A lower bound worked in full for H₂SiSH⁺, (4e, 4o)

The model geometry is planar Cs, with these bond lengths in Å: Si–S 2.04; Si–H1 1.47; Si–H2 1.47; S–H3 1.36. Angles: H1–Si–S 115°, H2–Si–S 121°, H3–S–Si 96°. Dihedral: H1–Si–S–H3 180°. H is the Coulomb Hamiltonian of 4 electrons in the 4 natural orbitals of a ¹A′ CASSCF/cc-pVDZ solution, with 14 inner orbitals (12 a′, 2 a″) kept full.

Orbitals (Cs labels; main atomic weights; outer means beyond the valence shells):
1 (a″): π(Si–S); S 3p 82%, Si 3p 16%
2 (a′): σ(Si–S); S 3p 66%, Si 3p 12%
3 (a″): partly outer
4 (a′): σ*(Si–S); S 3p 29%, Si 3p 19%, Si 3s 15%, non-valence 29%

With E_pq = Σ_σ a†_pσ a_qσ, and leaving out the constant energy of the nuclei and inner orbitals, H = Σ h_pq E_pq + ½ Σ (pq|rs)(E_pq E_rs − δ_qr E_ps). The integrals below, rounded to whole millihartrees (mEh), define this finite model, whose lower bounds say nothing about the continuum. Those not related to them by permutation symmetry are zero.
h₁₁ = −1805, h₂₂ = −1945, h₃₃ = −1358, h₄₄ = −1374, h₁₃ = 146, h₂₄ = −107
(11|11) = 419, (22|22) = 452, (33|33) = 389, (44|44) = 444, (11|22) = 389, (11|33) = 375, (11|44) = 386, (22|33) = 389, (22|44) = 436, (33|44) = 385
(12|12) = 27, (13|13) = 84, (14|14) = 25, (23|23) = 57, (24|24) = 107, (34|34) = 24
(11|13) = −51, (11|24) = 26, (12|14) = −4, (12|23) = −10, (12|34) = −16, (13|22) = −51, (13|24) = −68, (13|33) = −28, (13|44) = −36, (14|23) = 3, (14|34) = −1, (22|24) = 50, (23|34) = −6, (24|33) = 15, (24|44) = 36

Enclose its lowest singlet energy E by a trial state and a certificate short enough to check.

Energy bounds are rounded outwards (lower ones down, upper ones up), and floors on eigenvalues and the certificate's constant are rounded down. Gaps come from the printed energies.

The determinant Φ with occupations |2200⟩ has E₀ = 2h₁₁ + 2h₂₂ + (11|11) + (22|22) + 4(11|22) − 2(12|12) = −5127. These orthogonal functions have its spin:
E₃₁E₄₂Φ, with squared norm 4 and coupling to Φ 4(13|24) − 2(14|23) = −278
E₄₂²Φ/2, with coupling to Φ (24|24) = 107, lies −2h₂₂ + 2h₄₄ − (22|22) + (44|44) − 4(11|22) + 4(11|44) + 2(12|12) − 2(14|14) = 1126 above it
E₃₁²Φ/2, with coupling to Φ (13|13) = 84
E₃₂²Φ/2, with coupling to Φ (23|23) = 57
On Φ and these, H − E₀ has the lower triangle [0; −278, 4518; 107, −240, 1126; 84, −240, 0, 804; 57, 26, 24, 27, 941]. The coefficients 1, 0.05, −0.08, −0.08, −0.06 give E ≤ −5127 − 33.9918/1.0264 ≤ −5160.11. Full CI, which is numerically exact, gives E ≤ −5161.265, so the correlation energy E₀ − E is 34.265 mEh.

On 4 electrons, H is a sum over pairs of K = (h + h′)/3 + v, where h and h′ act on the pair's two electrons and v is their repulsion. A singlet has on average 3 singlet and 3 triplet pairs. Each costs at least K's lowest eigenvalue for its spin (the D condition). The normalized pair 11 has 2×(−1805)/3 + 419 = −784.3, and 12 has (−1805 − 1945)/3 + 389 ± 27. Here are K's blocks, as rounded lower triangles, each with a floor on its eigenvalues that was proved by exact elimination.
Singlet 11, 13, 22, 24, 33, 44: [−784.3; −3.3, −595.3; 27.0, −14.1, −844.7; −5.7, −13.0, 20.3, −563.3; 84.0, 29.2, 57.0, −8.5, −516.3; 25.0, −1.4, 107.0, 0.5, 24.0, −472.0] ≥ −883.1
Singlet 12, 14, 23, 34: [−834.0; −13.7, −648.7; −12.3, −84.0, −655.0; −65.0, 11.7, −26.7, −501.7] ≥ −849.9
Triplet 12, 14, 23, 34: [−888.0; −5.7, −698.7; −7.7, 52.0, −769.0; −71.0, 13.7, 14.7, −549.7] ≥ −902.5
Triplet 13, 24: [−763.3; −19.0, −777.3] ≥ −790.6
So E ≥ −3×883.1 − 3×902.5 = −5356.8, a gap of 571% of the correlation energy.

Holes give the Q condition. The full shell has the Fock elements F₁₁ = −1805 + 419 + 2×389 − 27 + 2×375 − 84 + 2×386 − 25 = 778, F₂₂ = −1945 + 452 + 2×389 − 27 + 2×389 − 57 + 2×436 − 107 = 744, F₃₃ = −1358 + 389 + 2×375 − 84 + 2×389 − 57 + 2×385 − 24 = 1164, F₄₄ = −1374 + 444 + 2×386 − 25 + 2×436 − 107 + 2×385 − 24 = 1328, F₁₃ = −96 and F₂₄ = 71, and the energy tr(h + F) = −2468. Its 4 holes have −F for h and the same repulsion, and form 3 singlet and 3 triplet pairs.
Singlet 11, 13, 22, 24, 33, 44: [−99.7; −26.9, −188.3; 27.0, −14.1, −44.0; −5.7, −13.0, 37.2, −147.7; 84.0, 5.7, 57.0, −8.5, −387.0; 25.0, −1.4, 107.0, 17.4, 24.0, −441.3] ≥ −470.0
Singlet 12, 14, 23, 34: [−91.3; −1.7, −291.0; −29.0, −84.0, −190.0; −65.0, −5.0, −14.7, −421.7] ≥ −436.9
Triplet 12, 14, 23, 34: [−145.3; 6.3, −341.0; 9.0, 52.0, −304.0; −71.0, −3.0, 2.7, −469.7] ≥ −484.8
Triplet 13, 24: [−356.3; −19.0, −361.7] ≥ −378.2
So E ≥ −2468 − 3×470.0 − 3×484.8 = −5332.4, a gap of 499%.

Subtracting squares first does better. Let γ_pq = ⟨E_pq⟩ and Γ_pq,rs = Σ_στ ⟨a†_pσ a†_qτ a_sτ a_rσ⟩ = Γ_qp,sr = Γ_rs,pq in a real state, so that ⟨H⟩ = Σ h_pq γ_pq + ½ Σ (pr|qs) Γ_pq,rs. ‖B‖² is ⟨B†B⟩ summed over any spin components, and P†_pq = a†_p↑a†_q↓ + a†_q↑a†_p↓ (one term if p = q).
s₁ = ‖E₂₄ − 0.86E₁₃ + 0.19E₄₂ − 0.18E₃₁‖² = 0.0324γ₁₁ + 0.0361γ₂₂ + 0.7396γ₃₃ + γ₄₄ + 0.772Γ₁₃,₃₁ + 1.0361Γ₂₄,₄₂ + 0.3096Γ₁₁,₃₃ − 0.6868Γ₁₂,₃₄ − 1.7884Γ₁₄,₃₂ + 0.38Γ₂₂,₄₄
s₂ = ‖P†₁₂ − 0.73P†₂₃ − 0.27P†₁₄‖² = 3.2116 − 1.0729γ₁₁ − 1.5329γ₂₂ − 0.5329γ₃₃ − 0.0729γ₄₄ + 1.46γ₁₃ + 0.54γ₂₄ + Γ₁₂,₁₂ + Γ₁₂,₂₁ + 0.0729Γ₁₄,₁₄ + 0.0729Γ₁₄,₄₁ + 0.5329Γ₂₃,₂₃ + 0.5329Γ₂₃,₃₂ − 0.54Γ₁₂,₁₄ − 1.46Γ₁₂,₂₃ − 1.46Γ₁₂,₃₂ − 0.54Γ₁₂,₄₁ + 0.3942Γ₁₄,₂₃ + 0.3942Γ₁₄,₃₂
s₃ = ‖P†₁₁ − 0.49P†₂₄‖² = 1.4802 − γ₁₁ − 0.2401γ₂₂ − 0.2401γ₄₄ + 0.5Γ₁₁,₁₁ + 0.2401Γ₂₄,₂₄ + 0.2401Γ₂₄,₄₂ − 0.98Γ₁₁,₂₄
s₄ = ‖P†₁₁ − 0.19P†₁₃ + 0.07P†₃₃‖² = 1.0771 − 1.0361γ₁₁ − 0.041γ₃₃ + 0.4066γ₁₃ + 0.5Γ₁₁,₁₁ + 0.0361Γ₁₃,₁₃ + 0.0361Γ₁₃,₃₁ + 0.00245Γ₃₃,₃₃ − 0.38Γ₁₁,₁₃ + 0.07Γ₁₁,₃₃ − 0.0266Γ₁₃,₃₃
s₅ = ‖P†₂₂ + 0.86P†₁₁ + 0.16P†₃₃ + 0.11P†₄₄‖² = 1.7773 − 0.7396γ₁₁ − γ₂₂ − 0.0256γ₃₃ − 0.0121γ₄₄ + 0.3698Γ₁₁,₁₁ + 0.5Γ₂₂,₂₂ + 0.0128Γ₃₃,₃₃ + 0.00605Γ₄₄,₄₄ + 0.86Γ₁₁,₂₂ + 0.1376Γ₁₁,₃₃ + 0.0946Γ₁₁,₄₄ + 0.16Γ₂₂,₃₃ + 0.11Γ₂₂,₄₄ + 0.0176Γ₃₃,₄₄
s₆ = ‖E₂₁ − 0.88E₄₃ − 0.51E₁₂ + 0.47E₃₄‖² = γ₁₁ + 0.2601γ₂₂ + 0.7744γ₃₃ + 0.2209γ₄₄ + 1.2601Γ₁₂,₂₁ + 0.9953Γ₃₄,₄₃ − 1.02Γ₁₁,₂₂ + 1.8376Γ₁₃,₂₄ − 2.2394Γ₁₄,₂₃ − 0.8272Γ₃₃,₄₄
s₇ = ‖E₂₃ + 0.1E₃₂ + 0.06E₄₁‖² = 0.0036γ₁₁ + 0.01γ₂₂ + γ₃₃ + 0.0036Γ₁₄,₄₁ + 1.01Γ₂₃,₃₂ + 0.12Γ₁₂,₄₃ + 0.012Γ₁₃,₄₂ + 0.2Γ₂₂,₃₃
s₈ = ‖P†₂₄ − 0.58P†₁₃ + 0.48P†₂₂‖² = 2.9032 − 0.3364γ₁₁ − 1.2304γ₂₂ − 0.3364γ₃₃ − γ₄₄ − 0.96γ₂₄ + 0.3364Γ₁₃,₁₃ + 0.3364Γ₁₃,₃₁ + 0.1152Γ₂₂,₂₂ + Γ₂₄,₂₄ + Γ₂₄,₄₂ − 0.5568Γ₁₃,₂₂ − 1.16Γ₁₃,₂₄ − 1.16Γ₁₃,₄₂ + 0.96Γ₂₂,₂₄
s₉ = ‖E₁₃ + 0.86E₂₄ − 0.05E₄₂ − 0.04E₃₁‖² = 0.0016γ₁₁ + 0.0025γ₂₂ + γ₃₃ + 0.7396γ₄₄ + 1.0016Γ₁₃,₃₁ + 0.7421Γ₂₄,₄₂ − 0.08Γ₁₁,₃₃ − 0.1688Γ₁₂,₃₄ + 1.724Γ₁₄,₃₂ − 0.086Γ₂₂,₄₄

In ⟨H⟩ − 165s₁ − 14s₂ − 7.3s₃ − 55.4s₄ − 109s₅ − 68s₆ − 87.6s₇ − 41.3s₈ − 24s₉, these coefficients change:
constant: −3.2116×14 − 1.4802×7.3 − 1.0771×55.4 − 1.7773×109 − 2.9032×41.3 ≥ −429.07
γ₁₁: −1805 − 0.0324×165 + 1.0729×14 + 7.3 + 1.0361×55.4 + 0.7396×109 − 68 − 0.0036×87.6 + 0.3364×41.3 − 0.0016×24 ≈ −1704.47
γ₂₂: −1945 − 0.0361×165 + 1.5329×14 + 0.2401×7.3 + 109 − 0.2601×68 − 0.01×87.6 + 1.2304×41.3 − 0.0025×24 ≈ −1786.55
γ₃₃: −1358 − 0.7396×165 + 0.5329×14 + 0.041×55.4 + 0.0256×109 − 0.7744×68 − 87.6 + 0.3364×41.3 − 24 ≈ −1617.88
γ₄₄: −1374 − 165 + 0.0729×14 + 0.2401×7.3 + 0.0121×109 − 0.2209×68 + 41.3 − 0.7396×24 ≈ −1526.38
γ₁₃: 292 − 1.46×14 − 0.4066×55.4 ≈ 249.03
γ₂₄: −214 − 0.54×14 + 0.96×41.3 ≈ −181.91
Γ₁₁,₁₁: 209.5 − 0.5×7.3 − 0.5×55.4 − 0.3698×109 ≈ 137.84
Γ₁₂,₁₂: 389 − 14 = 375
Γ₁₂,₂₁: 27 − 14 − 1.2601×68 ≈ −72.69
Γ₁₃,₁₃: 375 − 0.0361×55.4 − 0.3364×41.3 ≈ 359.11
Γ₁₃,₃₁: 84 − 0.772×165 − 0.0361×55.4 − 0.3364×41.3 − 1.0016×24 ≈ −83.31
Γ₁₄,₁₄: 386 − 0.0729×14 ≈ 384.98
Γ₁₄,₄₁: 25 − 0.0729×14 − 0.0036×87.6 ≈ 23.66
Γ₂₂,₂₂: 226 − 0.5×109 − 0.1152×41.3 ≈ 166.74
Γ₂₃,₂₃: 389 − 0.5329×14 ≈ 381.54
Γ₂₃,₃₂: 57 − 0.5329×14 − 1.01×87.6 ≈ −38.94
Γ₂₄,₂₄: 436 − 0.2401×7.3 − 41.3 ≈ 392.95
Γ₂₄,₄₂: 107 − 1.0361×165 − 0.2401×7.3 − 41.3 − 0.7421×24 ≈ −124.82
Γ₃₃,₃₃: 194.5 − 0.00245×55.4 − 0.0128×109 ≈ 192.97
Γ₃₄,₄₃: 24 − 0.9953×68 ≈ −43.68
Γ₄₄,₄₄: 222 − 0.00605×109 ≈ 221.34
Γ₁₁,₁₃: −102 + 0.38×55.4 ≈ −80.95
Γ₁₁,₂₂: 27 − 0.86×109 + 1.02×68 = 2.62
Γ₁₁,₂₄: −8 + 0.98×7.3 ≈ −0.85
Γ₁₁,₃₃: 84 − 0.3096×165 − 0.07×55.4 − 0.1376×109 + 0.08×24 ≈ 15.96
Γ₁₁,₄₄: 25 − 0.0946×109 ≈ 14.69
Γ₁₂,₁₄: 52 + 0.54×14 = 59.56
Γ₁₂,₂₃: −20 + 1.46×14 = 0.44
Γ₁₂,₃₂: −102 + 1.46×14 = −81.56
Γ₁₂,₃₄: −136 + 0.6868×165 + 0.1688×24 ≈ −18.63
Γ₁₂,₄₁: −8 + 0.54×14 = −0.44
Γ₁₂,₄₃: 6 − 0.12×87.6 ≈ −4.51
Γ₁₃,₂₂: −20 + 0.5568×41.3 ≈ 3
Γ₁₃,₂₄: −32 − 1.8376×68 + 1.16×41.3 ≈ −109.05
Γ₁₃,₃₃: −56 + 0.0266×55.4 ≈ −54.53
Γ₁₃,₄₂: 6 − 0.012×87.6 + 1.16×41.3 ≈ 52.86
Γ₁₄,₂₃: −32 − 0.3942×14 + 2.2394×68 ≈ 114.76
Γ₁₄,₃₂: −136 + 1.7884×165 − 0.3942×14 − 1.724×24 ≈ 112.19
Γ₂₂,₂₄: 100 − 0.96×41.3 ≈ 60.35
Γ₂₂,₃₃: 57 − 0.16×109 − 0.2×87.6 = 22.04
Γ₂₂,₄₄: 107 − 0.38×165 − 0.11×109 + 0.086×24 ≈ 34.37
Γ₃₃,₄₄: 24 − 0.0176×109 + 0.8272×68 ≈ 78.33
Sharing each, unrounded, among its equal moments gives new integrals, and a new K.
Singlet 11, 13, 22, 24, 33, 44: [−860.63; 1.46, −831.65; 2.62, 2.12, −857.55; −0.60, −28.10, −0.20, −836.18; 15.96, 20.14, 22.04, −8.49, −692.65; 14.69, −1.41, 34.37, 8.03, 78.33, −574.91] ≥ −862.85
Singlet 12, 14, 23, 34: [−861.36; −0.76, −668.31; 0.95, 113.48, −792.21; −11.57, 4.51, −21.32, −706.77] ≥ −862.59
Triplet 12, 14, 23, 34: [−715.99; −0.32, −715.63; −0.51, 1.28, −714.33; −7.06, 6.51, 9.32, −619.41] ≥ −716.56
Triplet 13, 24: [−665.03; −80.95, −586.54] ≥ −715.76
So E ≥ −429.07 − 3×862.85 − 3×716.56 = −5167.30, a gap of 18%, and with the short trial state −5167.30 ≤ E ≤ −5160.11.

What each square buys, with the weights optimized afresh each time:
square | E ≥ with those up to it | E ≥ with all but it
s₁ | −5312.2 | −5247.9
s₂ | −5268.7 | −5197.9
s₃ | −5230.3 | −5168.4
s₄ | −5225.8 | −5178.3
s₅ | −5218.2 | −5221.9
s₆ | −5202.5 | −5199.4
s₇ | −5184.6 | −5187.8
s₈ | −5169.1 | −5184.6
s₉ | −5166.2 | −5169.1

A semidefinite program over all squares of aa, a†a† and a†a (DQG) certifies −5162.115 (a gap of 2.5%, in 0.02 s). Adding T1 and T2′, the sums of two squares of cubic operators whose three-electron terms cancel, gives −5161.299 (a gap of 0.099%, in 0.06 s).